Necessary and sufficient conditions for the well 1/(1 + r)⁴ to bind

In the continuum in three dimensions, H = −∇² − g v(r) (ħ = 1, mass ½), with v(r) = 1/(1 + r)⁴. For angular momenta ℓ = 0, 1, 3, 5, 6, 7 and 10, bound the coupling at which the first bound state appears.

Bounds and their coefficients are rounded outwards (lower bounds down, sufficient couplings up). The table of lower bounds and the errors come from the printed numbers.

With t = ln r and λ = ℓ + ½, a sector binds exactly when some w(t), which stands for √r times the radial function, has ∫(w′² + λ²w²) dt < g∫q w² dt, where q = r²v. Hölder's inequality and the sharp Sobolev inequality on the line then require g^p I(p) ≥ C(2λ)^(2p−1), with I(p) = ∫q^p dt and C = p^p Γ(p)²/((p − 1)^(p−1) Γ(2p)) (Glaser–Martin–Grosse–Thirring). p = 1 is Bargmann's condition.

I(1) = ∫ r/(1 + r)⁴ dr = 1/6 ≈ 0.166667, so g ≥ 12λ
I(5/4) = ∫ r^(3/2)/(1 + r)⁵ dr = 3π/128 ≈ 0.0736311, so g ≥ 20.783λ^(6/5)
I(3/2) = ∫ r²/(1 + r)⁶ dr = 1/30 ≈ 0.0333333, so g ≥ 24.656λ^(4/3)
I(2) = ∫ r³/(1 + r)⁸ dr = 1/140 ≈ 0.00714286, so g ≥ 27.325λ^(3/2)
I(3) = ∫ r⁵/(1 + r)¹² dr = 1/2772 ≈ 0.000360750, so g ≥ 27.125λ^(5/3)
I(4) = ∫ r⁷/(1 + r)¹⁶ dr = 1/51480 ≈ 0.0000194250, so g ≥ 25.846λ^(7/4)
I(6) = ∫ r¹¹/(1 + r)²⁴ dr = 1/16224936 ≈ 6.16335×10⁻⁸, so g ≥ 23.739λ^(11/6)
p → ∞ is Hardy's bound. q peaks at r ≈ 1.00, where dq/dr = −2r(r − 1)/(1 + r)⁵ vanishes, and q ≤ 0.0625 gives g ≥ 16λ².

The resulting lower bounds on g are:
ℓ | p = 1 | 5/4 | 3/2 | 2 | 3 | 4 | 6 | ∞
0 | 6.00 | 9.04 | 9.784 | 9.66 | 8.54 | 7.68 | 6.66 | 4.00
1 | 18.0 | 33.8 | 42.3 | 50.1 | 53.315 | 52.54 | 49.9 | 36.0
3 | 42.0 | 93.4 | 131 | 178 | 218 | 231.4 | 236.00 | 196
5 | 66.0 | 160 | 239 | 352 | 464 | 510 | 540.4 | 484
6 | 78.0 | 196 | 299 | 452 | 614 | 683 | 734 | 676
7 | 90.0 | 233 | 361 | 561 | 779 | 878 | 954 | 900
10 | 126 | 349 | 566 | 929 | 1365 | 1582 | 1768 | 1764

As v never rises, the s wave also needs √g ∫√v dr ≥ π/2 (Calogero–Cohn), and ∫√v dr = 1 gives g ≥ 2.46. Martin's s-wave condition is g² ∫v dr ∫r²v dr ≥ 1. Here ∫v dr = 1/3 ≈ 0.333333 and ∫r²v dr = 1/3 ≈ 0.333333, so g ≥ 2.99.

Any trial w gives a sufficient coupling, the left side's integral over the right's. Calogero's has a kink at r = R, and the Sobolev optimizers are smooth.
ℓ = 0: √min(r/R, R/r) with R = 1 gives 1/0.083333, or 12.01. √sech(ln r) gives (3π/8)/0.118731, or 9.923.
ℓ = 1: min(r/R, R/r)^(3/2) with R = 1 gives 3/0.038156, or 78.7. sech²(3 ln(r)/4) gives (24/5)/0.0900134, or 53.3254.
ℓ = 3: min(r/R, R/r)^(7/2) with R = 1 gives 7/0.017516, or 400. sech⁵(7 ln(r)/10) gives (512/33)/0.0657314, or 236.039.
ℓ = 5: min(r/R, R/r)^(11/2) with R = 1 gives 11/0.011272, or 976. sech⁸(11 ln(r)/16) gives (32768/1105)/0.05424016, or 546.723.
ℓ = 6: min(r/R, R/r)^(13/2) with R = 1 gives 13/0.0095596, or 1360. sech⁸(13 ln(r)/16) gives (32768/935)/0.0466974, or 750.50.
ℓ = 7: min(r/R, R/r)^(15/2) with R = 1 gives 15/0.0082969, or 1808. sech⁸(15 ln(r)/16) gives (98304/2431)/0.0409296, or 988.0.
ℓ = 10: min(r/R, R/r)^(21/2) with R = 1.1 gives 21/0.0059122, or 3552. sech⁸(21 ln(r)/16) gives (688128/12155)/0.0297445, or 1904.

A validated node count gives the true thresholds, and relative errors are measured from the middle of its interval. The table has them for the better upper bound and for the best finite p above. Its last columns share out the latter's loss, unless that is negligible, between the two inequalities, in the true state (uncertified).
ℓ | between | upper bound's error | p | its error | Hölder's share | Sobolev's
0 | 9.8696 and 9.8697 | 0.54% | 3/2 | 0.87% | 61% | 39%
1 | 53.32257 and 53.32258 | 0.0053% | 3 | 0.014% | – | –
3 | 236.0244 and 236.0245 | 0.0062% | 6 | 0.010% | – | –
5 | 546.6766 and 546.6767 | 0.0085% | 6 | 1.1% | 53% | 47%
6 | 749.997 and 749.998 | 0.067% | 6 | 2.1% | 52% | 48%
7 | 985.31 and 985.32 | 0.27% | 6 | 3.2% | 52% | 48%
10 | 1883.2 and 1883.3 | 1.1% | 6 | 6.1% | 52% | 48%

Where the rounded working above lands on a short decimal, the bound is taken one unit further out, to allow for the digits not shown.